A two-dimensional exciton near a dielectric interface in a magnetic field

At the distance d = 3 begins a medium with 1/3 times the permittivity, so v = 1/r + 0.5/√(r² + 36). In excitonic units the relative motion in the continuum plane has H = −½∇² + V, with V = −v + 0.005r² for equal masses and zero pseudomomentum in a field B = 0.2. Enclose E, the second level with angular momentum m = 0.

Bounds are rounded outwards (lower ones down, upper ones up), and coefficients so as to lower each tangent and raise the parabola; even an exact value may get a small safety margin. Gaps and percentages come from the printed numbers.

Near 0, v ≈ 1/r + 1/12, and far out v ≈ 1.5/r − 9/r³. Since V ≥ −1.5/r, the Coulomb level with one node, n = 3/2, gives E ≥ −1.5²/(2·1.5²) = −1/2. V is convex in 1/r, so it lies above its tangent at r = 2, −0.0112 − 1.096/r. Hence E ≥ −0.0112 − 1.096²/(2·1.5²) ≥ −0.2782. V is concave in r², so it lies below the parabola −0.4119 + 0.01108r² that touches at r = 4.5. Its frequency is ω = √0.02216, so E ≤ −0.4119 + 3ω ≤ 0.0347.

Some values, each from the unrounded v:
r | r·v | V | tangent | parabola
0.09 | 1.01 | −11.2 | −12.2 | −0.412
0.3 | 1.02 | −3.42 | −3.66 | −0.411
0.7 | 1.06 | −1.51 | −1.58 | −0.406
1 | 1.08 | −1.08 | −1.11 | −0.401
2 | 1.16 | −0.559 | −0.559 | −0.368
3 | 1.22 | −0.363 | −0.377 | −0.312
4 | 1.28 | −0.239 | −0.285 | −0.235
7 | 1.38 | 0.0479 | −0.168 | 0.131
10 | 1.43 | 0.357 | −0.121 | 0.696

Temple's E ≥ ⟨H⟩ − variance/(ρ − ⟨H⟩) needs a floor ρ under all but two levels of m = 0. The tangent at r = 3.9, with n = 5/2, gives 0.179 − 1.675²/(2·2.5²) ≥ −0.0455. That is used as ρ.

Lehmann's and Ritz's bounds from (1 + (α − 2)r)exp(−αr), with a geometric sequence of α chosen afresh in each row. The moments (uncertified) are Ritz's, and the variance is that of the mixture with the highest Temple bound. Gaps are relative to the last ⟨v⟩.
functions | first α | ratio | ⟨r⟩ | ⟨v⟩ | variance | lower | upper | gap/⟨v⟩ | seconds, given the α
2 | 0.88 | 1.2 | 2.99 | 0.622 | 8.4e-4 | −0.2405 | −0.2360 | 0.0073 | 0.04
3 | 1 | 1.2 | 2.95 | 0.613 | 2.2e-4 | −0.2382 | −0.2370 | 0.0020 | 0.04
4 | 0.7 | 1.2 | 2.94 | 0.615 | 7.9e-5 | −0.23750 | −0.23713 | 6.0e-4 | 0.04
6 | 0.6 | 1.2 | 2.94 | 0.614 | 5.6e-6 | −0.237259 | −0.237230 | 4.7e-5 | 0.06
9 | 0.7 | 1.2 | 2.94 | 0.614 | 1.8e-7 | −0.23723636 | −0.23723543 | 1.5e-6 | 0.08
13 | 0.5 | 1.2 | 2.94 | 0.614 | 2.0e-9 | −0.2372355780 | −0.2372355679 | 1.6e-8 | 0.1

So −0.2372355780 ≤ E ≤ −0.2372355679. Half of the variance comes from r < 3.3 with two functions, and from r < 9.5 with 13. Relative to ⟨v⟩, the earlier lower bounds fall short of the best upper one by 43% (Coulomb) and 6.7% (tangent).

Some low levels:
m, level | tangent | parabola | lower | upper
0, 1 | −2.088 | −0.576 | −2.08105 | −2.08104
1, 1 | −0.2782 | −0.1405 | −0.25339 | −0.25338
0, 2 | −0.2782 | 0.0347 | −0.23724 | −0.23723
2, 1 | −0.0455 | 0.0347 | −0.00575 | −0.00573
1, 2 | −0.0455 | 0.1725 | 0.05653 | 0.05655
0, 3 | −0.0455 | 0.2968 | 0.08293 | 0.08295
So 2p lies at least 0.0161 below 2s.